Josephson array at offset charge 1/2 on the zigzag chain: moment bootstrap

On the infinite zigzag chain (short bonds join i to i + 1, and long bonds i to i + 2), each site has a phase θ and an integer charge n = −i∂/∂θ. A site has 2 short bonds and 2 long bonds. With ν = n − 1/2 and θ_ij = θ_i − θ_j,
H = ½ Σ ν_i² − ¼ Σ_short cos θ_ij − 0.025 Σ_long cos θ_ij.
Bound the ground-state energy per site, e.

Bounds and proved ranges are rounded outwards (lower ends down, upper ends up). Gaps come from the rounded bounds.

A first lower bound is an uncertainty relation. Let C + iS = ¼ Σ_short exp i(θ − θ_j) + 0.025 Σ_long exp i(θ − θ_j) around a site, so that C² + S² ≤ 0.3025. For A = ν − i(2/3)S, A†A ≥ 0 reads ν² ≥ (2/3)C − (4/9)S². A site's energy is at least ½ν² − ½C ≥ (2/9)C² − (1/6)C − 121/1800, so e ≥ −0.099. Using instead ν² ≥ 1/4 and C ≤ 0.55 gives −0.15.

Trial states give the upper bounds 0.0359 from a mean-field product with ⟨n⟩ = 0.50 and |⟨exp iθ⟩| = 0.63; 0.0243 from a product of clusters of 4 sites; 0.0215, 0.0179, 0.0175 and 0.0174 from matrix-product states of bond dimension 2, 4, 8 and 12.

The bootstrap works with the moments of a large periodic lattice's ground state, which stays a ground state when averaged over the space group, complex conjugation, the global phase and (θ, ν) → (−θ, −ν). Let 1 be a neighbour of site 0 across a short bond and 2 be a neighbour across a long bond, with a prime for another such neighbour, and average over the choices. Products are Weyl-ordered. Then
e = ½⟨ν²⟩ − ¼⟨cos(θ₀ − θ₁)⟩ − 0.025⟨cos(θ₀ − θ₂)⟩.
Minimizing this under constraints that the ground state obeys gives a lower bound. For any operators O, the matrix ⟨O†O′⟩ is positive (positivity), and ⟨[H, O]⟩ = 0 (stationarity). As no O can lower the energy, the matrix G(O, O′) = ½⟨O†[H, O′] + O′†[H, O]⟩ is positive too (stability). For example,
⟨[H, ν₀ exp i(θ₀ − θ₁)]⟩ = −1/8 − (1/8)⟨cos(θ₁ − θ₁′)⟩ − 0.025⟨cos(θ₁ − θ₂)⟩ − ⟨ν₀ν₁ cos(θ₀ − θ₁)⟩ + ⟨ν₀² cos(θ₀ − θ₁)⟩ + (1/8)⟨cos(2θ₀ − 2θ₁)⟩ + (1/8)⟨cos(2θ₀ − θ₁ − θ₁′)⟩ + 0.025⟨cos(2θ₀ − θ₁ − θ₂)⟩ = 0
⟨[H, ν₀ exp i(θ₀ − θ₂)]⟩ = −0.0125 − ¼⟨cos(θ₁ − θ₂)⟩ − 0.0125⟨cos(θ₂ − θ₂′)⟩ − ⟨ν₀ν₂ cos(θ₀ − θ₂)⟩ + ⟨ν₀² cos(θ₀ − θ₂)⟩ + 0.0125⟨cos(2θ₀ − 2θ₂)⟩ + ¼⟨cos(2θ₀ − θ₁ − θ₂)⟩ + 0.0125⟨cos(2θ₀ − θ₂ − θ₂′)⟩ = 0
G(ν, ν) = ¼⟨cos(θ₀ − θ₁)⟩ + 0.025⟨cos(θ₀ − θ₂)⟩
G(exp(iθ), exp(iθ)) = 1/2
G(ν exp(iθ), ν exp(iθ)) = 1/8 + (3/2)⟨ν²⟩ + ¼⟨cos(θ₀ − θ₁)⟩ + 0.025⟨cos(θ₀ − θ₂)⟩
G(exp(iθ), ν exp(iθ)) = 1/4 + ⟨ν²⟩

The first rung is positivity for the operators 1, ν₀, and ν_j and exp ±iθ_0j for the 4 neighbours j of site 0. Later rungs add stationarity and stability, which grow with the moments in use, and these groups of operators (not counting any that the first rung has):
phases (29 operators): exp iθ within seven steps
far (42 operators): ν and exp iθ_ij on bonds with an end within two steps
two-step (20 operators): exp iθ_ik for two-step paths ijk that contain site 0
doubles (44 operators): exp 2iθ_ij on bonds at site 0, and exp ±i(θ_ji + θ_jk) for paths ijk that contain site 0
kicks (26 operators): exp iθ_i times 1, ν_i, ν_j or exp iθ_ij on the same bonds
currents (16 operators): ν_i exp ±iθ_ij there
integers: ⟨O†N(N − 1)O′⟩ is positive for phase factors O, as N = n₀ or n₀ + n_j is a whole number
Each dual certificate is checked in interval arithmetic. Its residual is controlled by a priori bounds from ⟨ν²⟩ ≤ 0.81, which holds because e is at most the energy of n = 0.

Each row keeps the earlier constraints. Where there was a choice, the first column shows the gap that each candidate would leave, and the best was taken. Gaps to 0.0174 are relative to the best trial state's gain over the state n = 0, which is 1/8 − 0.0174 = 0.1076.
gap if added | added | moments | largest matrix | e ≥ | gap | seconds (other candidates excluded)
– | first rung | 15 | 14 | −0.0689 | 80% | 0.01
phases 80%, far 77%, two-step 75%, doubles 59%, kicks 57%, currents 57%, integers 57%, stationarity 80%, stability 80% | integers | 89 | 14 | −0.0437 | 57% | 0.02
phases 57%, far 53%, two-step 52%, doubles 39%, kicks 24%, currents 21%, stationarity 55%, stability 57% | currents | 98 | 30 | −0.0048 | 21% | 0.04
phases 17%, far 13%, two-step 13%, doubles 16%, kicks 17%, stationarity 20%, stability 19% | two-step | 292 | 50 | 0.0032 | 13% | 0.1
phases 13%, far 12%, doubles 11%, kicks 13%, stationarity 13%, stability 13% | doubles | 486 | 94 | 0.0051 | 11% | 0.4
phases 11%, far 11%, kicks 11%, stationarity 11%, stability 11% | far | 675 | 130 | 0.0060 | 11% | 1
phases 11%, kicks 11%, stationarity 9.7%, stability 9.9% | stationarity | 675 | 130 | 0.0070 | 9.7% | 1
phases 9.7%, kicks 9.7%, stability 9.4% | stability | 956 | 130 | 0.0073 | 9.4% | 3
phases 9.4%, kicks 9.4% | kicks | 956 | 130 | 0.0073 | 9.4% | 3
– | phases | 1246 | 130 | 0.0074 | 9.3% | 5
The last rung has 132 stationarity equations. Its gap is 49% without integers, 12% without currents, 11% without doubles, 9.9% without stationarity, 9.8% without two-step, 9.7% without stability, 9.6% without far, 9.4% without kicks and 9.4% without phases.

Some optimal moments of the first and last rungs follow. They are uncertified, and quantities at an optimum use their unrounded values. Extremizing a moment on the last rung, with the energy held below the best trial state's, proves a range for it. A dash marks a first-rung moment that isn't in e, or a range that wasn't calculated.
moment | first rung | last rung | proved range
⟨ν²⟩ | 0.103 | 0.282 | 0.267 to 0.317
⟨cos(θ₀ − θ₁)⟩ | 0.443 | 0.492 | 0.432 to 0.519
⟨cos(θ₀ − θ₂)⟩ | 0.38 | 0.41 | 0.24 to 0.48
⟨ν₀ν₁⟩ | – | −0.088 | –
⟨cos(2θ₀ − 2θ₁)⟩ | – | 0.044 | –
At the last optimum, G(exp(iθ), ν exp(iθ))² ≤ G(exp(iθ), exp(iθ)) G(ν exp(iθ), ν exp(iθ)) reads 0.532² ≤ 0.500 × 0.681. In all, 0.0074 ≤ e ≤ 0.0174.

With integers, currents, two-step, doubles and far added, at other Josephson couplings:
factor | e ≥ | trial state's e | ⟨ν²⟩
1/4 | 0.0987 | 0.1023 | 0.249 to 0.268
1/2 | 0.0702 | 0.0766 | 0.249 to 0.294
2 | −0.143 | −0.124 | 0.27 to 0.49
4 | −0.494 | −0.479 | 0.40 to 0.68